A Delsarte–Yudin test of a regular simplex with 10 vertices with all antipodes as a ground state of 1/(r² + 1)² on S⁸

N = 20 classical particles lie on the unit sphere in ℝ⁹, and r is the chord between two. The energy E sums 1/(r² + 1)² over all 190 pairs, and E₀ is its minimum. The candidate is the vectors in ℝ¹⁰ with 1 entry 9 and 9 entries −1, normalized, in the hyperplane of zero sum, together with their negatives.

Bounds are rounded outwards (lower ones down, upper ones up). Unlike other decimals, differences from a bound (also as percentages) use its printed value.

Each has squared length 90. Moving j of the positive entries, in C(1, j) C(9, j) ways, lowers the dot product by 100j, so the inner product of the unit vectors is 1 − (10/9)j. The negatives repeat each count with the opposite sign.

With t = x·y = 1 − r²/2, a pair has f(t) = 1/(3 − 2t)². The zonal polynomials of S⁸ are P₁ = t, P₂ = (9t² − 1)/8, P₃ = (11t³ − 3t)/8, P₄ = (143t⁴ − 66t² + 3)/80, … Decimals are calculated from unrounded values, and then rounded.
t | partners n | f | P₂ | P₃ | P₄
−1 | 1 | 1/25 | 1 | −1 | 1
−1/9 | 9 | 81/841 | −1/9 | 29/729 | 181/6561
1/9 | 9 | 81/625 | −1/9 | −29/729 | 181/6561
So E/N = ½ Σ n f = 1089739/1051250. The candidate's structure factors S_k = 1 + Σ n P_k are S₁ = 0, S₂ = 0, S₃ = 0, S₄ = 1820/729, so it's a 3-design. Any configuration's S_k are sums of squares, and for h = Σ c_k P_k,
2E/N = 20c₀ − h(1) + Σ n (f − h) + Σ_(k≥1) c_k S_k.
A bound needs h ≤ f and c₁, c₂, … ≥ 0.

Interpolating f at its own −1, −1/9, −1/9, 1/9, 1/9 gives Newton coefficients 1/25, 1332/21025, 38556/609725, 0.0655009, 0.06154024, and h = 0.129565 + 0.184647 P₁ + 0.1580204 P₂ + 0.0973665 P₃ + 0.03442811 P₄. It proves E₀/N ≥ 0.99363, and misses the candidate by (c₄S₄)/2 ≈ 0.0430.

In an ideal 3-design, the 19 partners would have Σt = −1, Σt² = 11/9, Σt³ = −1. Gauss quadrature puts them at the roots of 45t² + 36t − 1, that is at −0.8269, 0.0269, with weights 1.77, 17.23. Let h touch f nearby. The divided differences of f at −14/17, −14/17, 1/20, 1/20 are
order 0: 289/6241, 289/6241, 100/841, 100/841
order 1: 19652/493039, 0.0831104, 4000/24389
order 2: 0.04951349, 0.09261046
order 3: 0.0493366
Newton's products expand as
t + 14/17 = 14/17 + P₁
(t + 14/17)² = 2053/2601 + (28/17) P₁ + (8/9) P₂
(t + 14/17)²(t − 1/20) = 2489/17340 + (13806/15895) P₁ + (362/255) P₂ + (8/11) P₃
So h = 0.1252951 + 0.1642631 P₁ + 0.1140506 P₂ + 0.03588116 P₃. The slack f − h = (115600/12024728171)(t + 14/17)²(t − 1/20)²(9989 − 5132t)/(3/2 − t)² is nonnegative on [−1, 1). Hence E₀/N ≥ (20c₀ − h(1))/2 ≈ (20 × 0.1252951 − 0.43949)/2, and
1.03320 ≤ E₀/N ≤ 1.03662.

These bounds differ by 0.00342, which is 1.6% of the 0.217 saved over random positions. Of the slack, 11.7% comes from t = −1, 68.1% from t = −1/9 and 20.2% from t = 1/9. The best of 100 numerical descents has the candidate's energy, to 0.01% of the gap, so its optimality is left open here.

Lower degrees give 0.985 (degree 1, contacts at −0.053) and 1.0286 (degree 2, contacts at −1, 0.012).